Testing a trial state with one node for a well between two plateaus

(a) A particle on the line has H = −d²/dx² + V with V = 8 tanh⁴x − (1/2) tanh x (ħ²/2m = 1). E₀ < E₁ < … are its levels. Put t = tanh x ∈ (−1, 1), so that t′ = 1 − t² and V = 8t⁴ − t/2, which tends to 17/2 on the left and 15/2 on the right. The state ψ = (1/3 + t)φ with φ = sech²x has as many nodes as the eigenfunction of E₁, and mean energy C. Prove or refute the claim E₁ ≤ C.
(b) A particle on the line has H = −d²/dx² + V with V = 8 tanh⁴x − tanh x (ħ²/2m = 1). Put t = tanh x ∈ (−1, 1), so that t′ = 1 − t² and V = 8t⁴ − t, which tends to 9 on the left and 7 on the right. The state ψ = (1/4 + t)φ with φ = sech²x has as many nodes as the eigenfunction of E₁, and mean energy C. The rest is as in (a).
(c) A particle on the line has H = −d²/dx² + V with V = 8 tanh⁴x − 2 tanh x (ħ²/2m = 1). Put t = tanh x ∈ (−1, 1), so that t′ = 1 − t² and V = 8t⁴ − 2t, which tends to 10 on the left and 6 on the right. The state ψ = (1/8 + t)φ with φ = e^(x/2) sech²x has as many nodes as the eigenfunction of E₁, and mean energy C. The rest is as in (a).

Bounds are rounded outwards (lower ones down, upper ones up), and C is rounded towards E₁. Gaps and percentages come from the rounded numbers as printed.

(a) The variational principle covers the trial state only if it is orthogonal to the exact lowest state. Here ψ′/φ = −3t² − 2t/3 + 1. Averaging over the normalized φ², (n + 4)⟨tⁿ⁺¹⟩ = n⟨tⁿ⁻¹⟩, so ⟨t⟩ = 0, ⟨t²⟩ = 1/5, ⟨t³⟩ = 0, ⟨t⁴⟩ = 3/35, ⟨t⁵⟩ = 0 and ⟨t⁶⟩ = 1/21. Then
  norm = ⟨t² + 2t/3 + 1/9⟩ = 1/5 + 1/9 = 14/45
  kinetic = ⟨9t⁴ + 4t³ − 50t²/9 − 4t/3 + 1⟩ = 27/35 − 10/9 + 1 = 208/315
  potential = ⟨8t⁶ + 16t⁵/3 + 8t⁴/9 − t³/2 − t²/3 − t/18⟩ = 8/21 + 8/105 − 1/15 = 41/105
so C = (208/315 + 41/105)/(14/45) = 331/98 < 3.38.

The Rosen–Morse potential V₀ = 35t²/4 − t/2 has levels eₙ = 35/4 − (5/2 − n)² − (1/16)/(5/2 − n)² while 5/2 − n > 1/2, and a continuum from 33/4. Since
  V − V₀ + 12/5 = 8t⁴ − 35t²/4 + 12/5 = 8(t² − 35/64)² + 19/2560 ≥ 0
min–max gives E₁ ≥ 233/36 − 12/5 = 733/180. That exceeds C, so the claim is false.

A second Ritz value is always an upper bound. Take φ = e^(x/4) (sech x)^(3/2) and the orthogonal χ = (t − 1/6)φ. Matrix elements are taken as (g, Hh) = ∫(g′h′ + Vgh). Averaging over the normalized φ², (n + 3)⟨tⁿ⁺¹⟩ = n⟨tⁿ⁻¹⟩ + (1/2)⟨tⁿ⟩, so ⟨t⟩ = 1/6, ⟨t²⟩ = 13/48, ⟨t³⟩ = 3/32, ⟨t⁴⟩ = 55/384, ⟨t⁵⟩ = 49/768 and ⟨t⁶⟩ = 383/4096. Then
  (φ, Hφ) = ⟨8t⁴ + 9t²/4 − 5t/4 + 1/16⟩ = 55/48 + 39/64 − 5/24 + 1/16 = 103/64
  (φ, Hχ) = ⟨8t⁵ − 4t⁴/3 + 15t³/4 − 15t²/8 − 59t/48 + 23/96⟩ = 49/96 − 55/288 + 45/128 − 65/128 − 59/288 + 23/96 = 19/96
  (χ, Hχ) = ⟨8t⁶ − 8t⁵/3 + 233t⁴/36 − 3t³ − 35t²/8 + 17t/18 + 529/576⟩ = 383/512 − 49/288 + 12815/13824 − 9/32 − 455/384 + 17/108 + 529/576 = 107/96
  ‖χ‖² = ⟨t² − t/3 + 1/36⟩ = 13/48 − 1/18 + 1/36 = 35/144
The Ritz values solve (E − 103/64)(E − 321/70) = 361/2240, so E₀ ≤ 13877/4480 − √((6667/4480)² + 361/2240) < 1.56 and E₁ ≤ 13877/4480 + √((6667/4480)² + 361/2240) < 4.64.

So 4.07 ≤ E₁ ≤ 4.64, a gap of 18% of the spacing E₁ − E₀ (3.13). Numerically (uncertified) E₁ ≈ 4.591. On the same scale the lower bound misses it by 17%, and the upper by 1.6%.

(b) Here ψ′/φ = −3t² − t/2 + 1. Averaging over the normalized φ², (n + 4)⟨tⁿ⁺¹⟩ = n⟨tⁿ⁻¹⟩, so ⟨t⟩ = 0, ⟨t²⟩ = 1/5, ⟨t³⟩ = 0, ⟨t⁴⟩ = 3/35, ⟨t⁵⟩ = 0 and ⟨t⁶⟩ = 1/21. Then
  norm = ⟨t² + t/2 + 1/16⟩ = 1/5 + 1/16 = 21/80
  kinetic = ⟨9t⁴ + 3t³ − 23t²/4 − t + 1⟩ = 27/35 − 23/20 + 1 = 87/140
  potential = ⟨8t⁶ + 4t⁵ + t⁴/2 − t³ − t²/2 − t/16⟩ = 8/21 + 3/70 − 1/10 = 34/105
so C = (87/140 + 34/105)/(21/80) = 1588/441 < 3.601.

The Rosen–Morse potential V₀ = 234t²/25 − 26t/25 has levels eₙ = 234/25 − (13/5 − n)² − (169/625)/(13/5 − n)² while 13/5 − n > √13/5, and a continuum from 208/25. Since
  V − V₀ + 14/5 = 8t⁴ − 234t²/25 + t/25 + 14/5 = 8(t² − 7/12)² + (t + 1)(1/15 − 2t/75) + 1/90 ≥ 0
min–max gives E₁ ≥ 10711/1600 − 14/5 = 6231/1600. That exceeds C, so the claim is false.

Take φ = e^(x/4) (sech x)^(3/2) and the orthogonal χ = (t − 1/6)φ. Averaging over the normalized φ², (n + 3)⟨tⁿ⁺¹⟩ = n⟨tⁿ⁻¹⟩ + (1/2)⟨tⁿ⟩, so ⟨t⟩ = 1/6, ⟨t²⟩ = 13/48, ⟨t³⟩ = 3/32, ⟨t⁴⟩ = 55/384, ⟨t⁵⟩ = 49/768 and ⟨t⁶⟩ = 383/4096. Then
  (φ, Hφ) = ⟨8t⁴ + 9t²/4 − 7t/4 + 1/16⟩ = 55/48 + 39/64 − 7/24 + 1/16 = 293/192
  (φ, Hχ) = ⟨8t⁵ − 4t⁴/3 + 15t³/4 − 19t²/8 − 55t/48 + 23/96⟩ = 49/96 − 55/288 + 45/128 − 247/384 − 55/288 + 23/96 = 11/144
  (χ, Hχ) = ⟨8t⁶ − 8t⁵/3 + 233t⁴/36 − 7t³/2 − 101t²/24 + 67t/72 + 529/576⟩ = 383/512 − 49/288 + 12815/13824 − 21/64 − 1313/1152 + 67/432 + 529/576 = 1919/1728
  ‖χ‖² = ⟨t² − t/3 + 1/36⟩ = 13/48 − 1/18 + 1/36 = 35/144
The Ritz values solve (E − 293/192)(E − 1919/420) = 121/5040, so E₀ ≤ 13653/4480 − √((20449/13440)² + 121/5040) < 1.519 and E₁ ≤ 13653/4480 + √((20449/13440)² + 121/5040) < 4.577.

So 3.894 ≤ E₁ ≤ 4.577, a gap of 22% of the spacing E₁ − E₀ (3.14). Numerically (uncertified) E₁ ≈ 4.5532. On the same scale the lower bound misses it by 21%, and the upper by 0.76%.

(c) Here ψ′/φ = −3t² + t/4 + 17/16. Averaging over the normalized φ², (n + 4)⟨tⁿ⁺¹⟩ = n⟨tⁿ⁻¹⟩ + ⟨tⁿ⟩, so ⟨t⟩ = 1/4, ⟨t²⟩ = 1/4, ⟨t³⟩ = 1/8, ⟨t⁴⟩ = 1/8, ⟨t⁵⟩ = 5/64 and ⟨t⁶⟩ = 5/64. Then
  norm = ⟨t² + t/4 + 1/64⟩ = 1/4 + 1/16 + 1/64 = 21/64
  kinetic = ⟨9t⁴ − 3t³/2 − 101t²/16 + 17t/32 + 289/256⟩ = 9/8 − 3/16 − 101/64 + 17/128 + 289/256 = 159/256
  potential = ⟨8t⁶ + 2t⁵ + t⁴/8 − 2t³ − t²/2 − t/32⟩ = 5/8 + 5/32 + 1/64 − 1/4 − 1/8 − 1/128 = 53/128
so C = (159/256 + 53/128)/(21/64) = 265/84 < 3.155.

The Rosen–Morse potential V₀ = 234t²/25 − 52t/25 has levels eₙ = 234/25 − (13/5 − n)² − (676/625)/(13/5 − n)² while 13/5 − n > √26/5, and a continuum from 182/25. Since
  V − V₀ + 17/6 = 8t⁴ − 234t²/25 + 2t/25 + 17/6 = 8(t² − 7/12)² + (t + 1)(8/75 − 2t/75) + 1/225 ≥ 0
min–max gives E₁ ≥ 2551/400 − 17/6 = 4253/1200. That exceeds C, so the claim is false.

Take φ = e^(x/2) (sech x)^(3/2) and the orthogonal χ = (t − 1/3)φ. Averaging over the normalized φ², (n + 3)⟨tⁿ⁺¹⟩ = n⟨tⁿ⁻¹⟩ + ⟨tⁿ⟩, so ⟨t⟩ = 1/3, ⟨t²⟩ = 1/3, ⟨t³⟩ = 1/5, ⟨t⁴⟩ = 1/5, ⟨t⁵⟩ = 1/7 and ⟨t⁶⟩ = 1/7. Then
  (φ, Hφ) = ⟨8t⁴ + 9t²/4 − 7t/2 + 1/4⟩ = 8/5 + 3/4 − 7/6 + 1/4 = 43/30
  (φ, Hχ) = ⟨8t⁵ − 8t⁴/3 + 15t³/4 − 19t²/4 − t/12 + 5/12⟩ = 8/7 − 8/15 + 3/4 − 19/12 − 1/36 + 5/12 = 52/315
  (χ, Hχ) = ⟨8t⁶ − 16t⁵/3 + 257t⁴/36 − 7t³ − 11t²/6 + 13t/9 + 25/36⟩ = 8/7 − 16/21 + 257/180 − 7/5 − 11/18 + 13/27 + 25/36 = 184/189
  ‖χ‖² = ⟨t² − 2t/3 + 1/9⟩ = 1/3 − 2/9 + 1/9 = 2/9
The Ritz values solve (E − 43/30)(E − 92/21) = 1352/11025, so E₀ ≤ 407/140 − √((619/420)² + 1352/11025) < 1.393 and E₁ ≤ 407/140 + √((619/420)² + 1352/11025) < 4.422.

So 3.544 ≤ E₁ ≤ 4.422, a gap of 28% of the spacing E₁ − E₀ (3.17). Numerically (uncertified) E₁ ≈ 4.3904. On the same scale the lower bound misses it by 27%, and the upper by 1.0%.